Two unequal rooms joined by three doors

The hard box 0 < x < 8, 0 < y < 8 has a thin hard wall at x = 6, open for 0 < y < 1, 2 < y < 3 and 4 < y < 7. Bound the lowest levels of the continuum −∇².

Bounds, including those on the lowest level's shift, are rounded outwards (lower ones down, upper ones up). Gaps, percentages and the shift come from the printed numbers.

Without the wall, the first levels are π²/32 = 0.3084 and 5π²/64 = 0.7711. With the doors shut, the first is 25π²/576 = 0.42837. At energy E, the mode sin qy with q = mπ/8 has κ = √(q² − E), and with unit value at the wall and zero at both ends, its slope drops there by D = κ(coth 6κ + coth 2κ).

Weinstein's method lowers the levels by relaxing ψ = 0 on the wall to the single condition ∫gψ dy = 0. Take g = 2 on (1, 1.25), 2 on (1.25, 1.75), 6 on (1.75, 2), 8 on (3, 3.25), 5 on (3.25, 3.75), 12 on (3.75, 4), 8 on (7, 7.25) and 1 on (7.25, 8), so that G = ∫g sin qy dy = [2 cos(q) + 4 cos(7q/4) − 6 cos(2q) + 8 cos(3q) − 3 cos(13q/4) + 7 cos(15q/4) − 12 cos(4q) + 8 cos(7q) − 7 cos(29q/4) − cos(8q)]/q. At E = 0.392:

m | κ | D | G | G²/D ≤
1 | 0.487635i | −1.8942 | 9.8840 | −51.57
2 | 0.4742 | 1.119 | 3.824 | 13.07
3 | 0.99795 | 2.033 | −1.360 | 0.91
4 | 1.4406 | 2.890 | −5.128 | 9.10
5 | 1.861 | 3.724 | 6.164 | 10.21
6 | 2.271 | 4.543 | 0.986 | 0.22
7 | 2.6766 | 5.353 | −1.988 | 0.74
8 | 3.0786 | 6.157 | −7.051 | 8.08
9 | 3.4784 | 6.957 | 0.295 | 0.02
10 | 3.877 | 7.754 | 3.297 | 1.41

The later terms add at most 6.11, for a total of at most −1.7. A negative total means that the constraint removes the one level below E, so λ₁ ≥ 0.392. From above, let ψ solve −∇²ψ = Eψ in each room. Across the doors it is piecewise linear, with 0 at the ends and 0 at 0.5, 2 at 2.5, 5 at 4.5, 6 at 5.5 and 4 at 6.5. Its transform is F = [−4 sin(2q) + 8 sin(5q/2) − 4 sin(3q) − 10 sin(4q) + 9 sin(9q/2) + 3 sin(11q/2) + 6 sin(13q/2) − 8 sin(7q)]/q². At E = 0.399:

m | κ | D | F | F²D ≤
1 | 0.49476i | −2.506 | 11.161 | −312.1
2 | 0.4667 | 1.108 | −8.980 | 89.4
3 | 0.9944 | 2.027 | 1.339 | 3.7
4 | 1.4382 | 2.886 | 4.290 | 53.2
5 | 1.859 | 3.720 | −4.578 | 78.0
6 | 2.2699 | 4.540 | −0.199 | 0.2
7 | 2.6753 | 5.351 | 0.720 | 2.8
8 | 3.0774 | 6.155 | 2.026 | 25.3
9 | 3.4774 | 6.955 | −0.537 | 2.1
10 | 3.876 | 7.752 | −0.9572 | 7.2

The later terms add at most 39.2, for a total of at most −11. This has the sign of ∫|∇ψ|² − Eψ², so λ₁ ≤ 0.399. With several functions of each kind the sums become matrices, whose negative eigenvalues count the levels. The first row below starts afresh, with a constant g on each piece of wall and a single hat function in each door, and later rows subdivide these, most finely near the wall's tips.

functions g, ψ | λ₁ | λ₂ | λ₃ | λ₄ | λ₁'s gap/shift | time
3, 3 | 0.389 to 0.404 | 0.819 to 0.852 | 1.034 to 1.104 | 1.444 to 1.520 | 44% | 80 ms
11, 10 | 0.3929 to 0.3964 | 0.8321 to 0.8381 | 1.049 to 1.065 | 1.472 to 1.487 | 10% | 0.1 s
22, 23 | 0.39412 to 0.39498 | 0.8342 to 0.8358 | 1.054 to 1.059 | 1.477 to 1.481 | 2.5% | 0.2 s
49, 52 | 0.394487 to 0.394558 | 0.8348 to 0.8350 | 1.056 to 1.057 | 1.478 to 1.479 | 0.21% | 0.5 s

The shift of λ₁ from the shut room is 0.03381 to 0.03389, and the table divides by the first. That is 28% of what removing the wall would give, with 63% of it open.